A moment bootstrap for the t–J model on the square lattice of plaquettes at n = 5/8

Spin-½ electrons move on an infinite two-dimensional lattice with sites A, B, C and D in each cell, and the operators c are projected so that no site is doubly occupied. Each cell's bonds, with the far end's cell offset in brackets, are of two types:
  α (in plaquettes): A–B, A–C, B–D, C–D, with t = 1, J = 0.4
  β (between plaquettes): B–A(1,0), D–C(1,0), C–A(0,1), D–B(0,1), with t = 0.8, J = 0.26
Each site has four bonds.

  H = Σ_bonds [−t T_ij + J(S_i·S_j − (1/4) n_i n_j)],

with T_ij = Σ_σ (c†_iσ c_jσ + h.c.), n_i = n_i↑ + n_i↓ and S_i the spin at i. There are n = 5/8 electrons per site, or 5/2 per cell, and e is the ground-state energy per site. Which families of operators raise the lower bound on e most?

Bounds on e are rounded outwards (lower ones down, upper ones up), and a tiny safety margin can shift even round values. Gaps and percentages come from the rounded bounds.

For any operators O_a, the matrix ⟨O_a† O_b⟩ is positive semidefinite. The expectation values (moments) of a ground state averaged over the symmetries of H obey this. So the least energy of all symmetric moments that do, and that have the given density, is a lower bound, which a sum of squares certifies. Sites are named by position, so B10 is site B of cell (1,0). The equation of motion
  [c↑(A11), H] = −0.8 [c↑(B01) + c↑(C10)] − [c↑(B11) + c↑(C11)] − 0.065 [n(B01) + n(C10)] c↑(A11) + 0.13([S(B01) + S(C10)]·σ c(A11))↑ + 0.4 n(A11) [c↑(B01) + c↑(C10)] − 0.8(S(A11)·σ [c(B01) + c(C10)])↑ − 0.1 [n(B11) + n(C11)] c↑(A11) + 0.2([S(B11) + S(C11)]·σ c(A11))↑ + 0.5 n(A11) [c↑(B11) + c↑(C11)] − (S(A11)·σ [c(B11) + c(C11)])↑
suggests which O to try, with σ the Pauli matrices.

Positive density matrices on single bonds, kept throughout, give e ≥ −1.5151. At that optimum the amplitudes g = ⟨c†_i↑ c_j↑⟩ around a site have Σg² = 4 × 0.188² ≈ 0.141, within Pauli's limit ⟨n↑⟩(1 − ⟨n↑⟩) = 0.313 × 0.687 ≈ 0.215. Operators are taken from windows: those of radius 0 to 4, counted in bonds, around the sites A00 B00 C00 hold 3, 10, 21, 36 and 55 sites. Taking as O every c_i and c†_i in the largest window gives −1.2492. That optimum has Σg² = 2 × 0.148² + 2 × 0.135² ≈ 0.080. The site is empty, spin up or spin down with probabilities 0.375, 0.3125 and 0.3125, and Cauchy–Schwarz limits Σg² to 0.375 × 0.3125 ≈ 0.117. With windows of radius 0, 1, 2, 3 and 4 this bound is −1.5151, −1.3138, −1.2740, −1.2569 and −1.2492.

Upper bounds come from trial states. Uncorrelated sites, filled at random, have energy −33/512. A Fermi sea with one fixed spin direction on each site (a net spin of 0.31 per site) gives e ≤ −0.7052. Separate strips holding 7/8 of the bonds, in matrix-product states of bond dimension 120, give e ≤ −0.8041. A gap is the distance from a lower bound to −0.8041, relative to the energy −33/512 + 0.8041 ≈ 0.7396 gained over the uncorrelated sites.

Each round now tries every remaining family and keeps the best. One-site operators fill the window of radius 2, and the others that of radius 1, which has 12 bonds. Here a pair i, j is a bond; a triple i, j, k is any three connected sites; l is two bonds from i; ñ_i = n_i − 2/3. Adjoints and all spin components are included. The 5-site ρ is the density matrix of the sites A00 B00 C00 D00 A01. Each entry is the rise of the rounded lower bound, in percent of the distance 0.4451 from −1.2492 to the upper bound, and 0 stands for anything under 0.05.
family | new moments at first | round 1 | round 2 | round 3
{n_i, S_i, c†_i c_j} | 181 | 21.9 | 0.1 | 0.4
c_i c_j | 38 | 0 | 0.1 | 0
ñ_i c_j | 209 | 14.5 | 2.0 | 1.3
S_i c_j | 259 | 62.4 | kept | kept
S_i S_j | 49 | 4.5 | 0 | 0
ñ_i ñ_j | 22 | 0 | 0 | 0
c_i c_j c_k | 442 | 0 | 0 | 0.1
ñ_i c_l | 352 | 0 | 0.7 | 0.7
S_i c_l | 454 | 0 | 3.1 | kept
S_i S_l | 91 | 0 | 0 | 0
5-site ρ | 515 | 33.8 | 0.3 | 0.6
Once S_i c_j is in, the gain from S_i c_l grows from 0% to 3.1%. Once S_i c_j is in, the gain from ñ_i c_l grows from 0% to 0.7%. Most of what 5-site ρ offered in round 1 is also supplied by S_i c_j. Most of what {n_i, S_i, c†_i c_j} offered in round 1 is also supplied by S_i c_j.

In the ladder each row adds to those above it. The last columns are some uncertified means at one optimum. Sums and limits use their unrounded values.
added | moments | largest matrix | seconds for this solve alone | lower bound | gap | T_ij on α | S_i·S_j on α | n_i n_j on α | T_ij on β | S_i·S_j on β | Σg² | its Cauchy–Schwarz limit
bonds only | 7 | 2 | <0.1 | −1.5151 | 96% | 0.750 | −0.188 | 0.250 | 0.750 | −0.188 | 0.141 | 0.117
c_i | 75 | 55 | 0.1 | −1.2492 | 60% | 0.593 | −0.246 | 0.328 | 0.540 | −0.266 | 0.080 | 0.117
S_i c_j | 334 | 79 | 0.4 | −0.9714 | 23% | 0.503 | −0.114 | 0.266 | 0.449 | −0.061 | 0.057 | 0.117
S_i c_l | 955 | 113 | 2 | −0.9575 | 21% | 0.482 | −0.107 | 0.346 | 0.447 | −0.063 | 0.054 | 0.117
ñ_i c_j | 1334 | 137 | 4 | −0.9518 | 20% | 0.475 | −0.114 | 0.341 | 0.446 | −0.067 | 0.053 | 0.117
A spin with four neighbours has Σ_j S_i·S_j ≥ −1.5. In the row 'c_i', a site holds a spin with probability 0.625, which allows −0.938, yet the sum is −1.025. The later rows respect this to 0.01.

From the bound −0.9518 after round 3, leaving out c_i costs 0.2753; S_i c_j costs 0.2314; S_i c_l costs 0.0108; ñ_i c_j costs 0.0057.

The gap 0.1477 of the best bound splits among the terms of H by the difference of their uncertified means:
term | coefficient per site | mean in the bound | in the best trial state | part of the gap
T_ij on α bonds | −1 | 0.4753 | 0.4972 | −0.0219
S_i·S_j on α bonds | 0.4 | −0.1141 | −0.1293 | −0.0061
n_i n_j on α bonds | −0.1 | 0.3409 | 0.3383 | 0.0003
T_ij on β bonds | −0.8 | 0.4461 | 0.2407 | 0.1643
S_i·S_j on β bonds | 0.26 | −0.0673 | −0.0177 | 0.0129
n_i n_j on β bonds | −0.065 | 0.3452 | 0.3726 | −0.0018

Result: −0.9518 ≤ e ≤ −0.8041, a gap of 20%. The best mean-field energy found, −0.7052, is too high by 0.0989 to 0.2466.